Two spinless fermions on a ring with a barrier

Two spinless fermions (ħ = m = 1) move in the continuum on a ring of circumference 8, with −4 ≤ x ≤ 4, in the potential v(x) = 0.5χ[−0.5, 0.5], where χ is 1 on its interval and 0 elsewhere. They have the Gaussian repulsion w(r) = 2 exp(−4r²) along the chord r = (8/π)|sin(πΔx/8)|. E is the lowest level without flux. What does a flux Φ of half a quantum do?

Bounds, including those on one-particle levels, are rounded outwards (lower ones down, upper ones up). Gaps come from the printed numbers.

The lowest one-particle levels are:
Φ | orbital | free wavenumber | energy to first order in v | certified at least
0 | 1 | 0 | 0 + 0.06250 | 0.03981
0 | 2, 3 | ±(1/4)π | 0.30843 + 0.06250 ± 0.05627 | 0.31419, 0.42397
0 | 4, 5 | ±(1/2)π | 1.23370 + 0.06250 ± 0.03979 | 1.25501, 1.34517
½ | 1, 2 | ±(1/8)π | 0.07711 + 0.06250 ± 0.06091 | 0.07857, 0.17268
½ | 3, 4 | ±(3/8)π | 0.69396 + 0.06250 ± 0.04901 | 0.70652, 0.81177
Dropping w gives E ≥ 0.03981 + 0.31419 = 0.35400.

A preliminary trial state gives E ≤ 0.37. Bazley's inequality w ≥ P[P(w + c)⁻¹P]⁻¹P − c holds for any projection P and shift c > 0. If P keeps the orbital products with energy under the cutoff 0.37 + c, all others stay at or above 0.37, and a finite matrix gives the bound. For the orbitals (1,2) alone, ⟨w⟩ ≈ 0.2317 − 0.2231 ≈ 0.0086 would become 1/19.48 − 0.05 ≈ 0.0013 at c = 0.05. The cutoff 0.42 keeps one state and gives 0.355. The best trial state's main configurations in the first eight orbitals have these uncertified weights.
orbitals | energy | in that matrix's lowest state | in the best trial state
(1,2) | 0.03981 + 0.31419 = 0.35400 | 1.0000 | 0.9994
(2,3) | 0.31419 + 0.42397 = 0.73816 | left out | 0.0002
all others | – | under 0.0005 | 0.0004

Rayleigh–Ritz gives upper bounds, and gaps are relative to w's effect, 0.00752.
c | cutoff | states | lower | upper | gap | time
0.05 | 0.42 | 1 | 0.3553 | 0.3626 | 97% | 20 ms
1 | 1.37 | 4 | 0.3595 | 0.3625 | 40% | 20 ms
3 | 3.37 | 16 | 0.3608 | 0.3621 | 17% | 20 ms
10 | 10.37 | 46 | 0.36144 | 0.36164 | 2.7% | 20 ms
30 | 30.37 | 145 | 0.3615154 | 0.3615231 | 0.10% | 40 ms
At the fixed cutoff 10.37, c = 0.5 gives 0.359854, c = 5 gives 0.361284, c = 10 gives 0.361446 and c = 11 gives only the omitted states' 10.37 − 11 = −0.63. Altogether 0.3615154 ≤ E ≤ 0.3615231.

The same method encloses the other state.
state | bound without w | main orbitals and weight | lower | upper | minus E
lowest level at Φ = ½ | 0.25125 | (1,2), over 99% | 0.2593038 | 0.2593137 | [−0.1022193, −0.1022017]
The flux lowers the ground state by between 0.1022017 and 0.1022193.

Other repulsions give:
w | ground state at Φ = 0 | at Φ = ½ | shift
0.2 exp(−4r²) | [0.35485, 0.35486] | [0.25216, 0.25217] | [−0.10270, −0.10268]
0.5 exp(−4r²) | [0.35607, 0.35609] | [0.25347, 0.25348] | [−0.10262, −0.10259]
exp(−4r²) | [0.35800, 0.35802] | [0.25553, 0.25555] | [−0.10249, −0.10245]
3 exp(−4r²) | [0.36463, 0.36465] | [0.26265, 0.26268] | [−0.10200, −0.10195]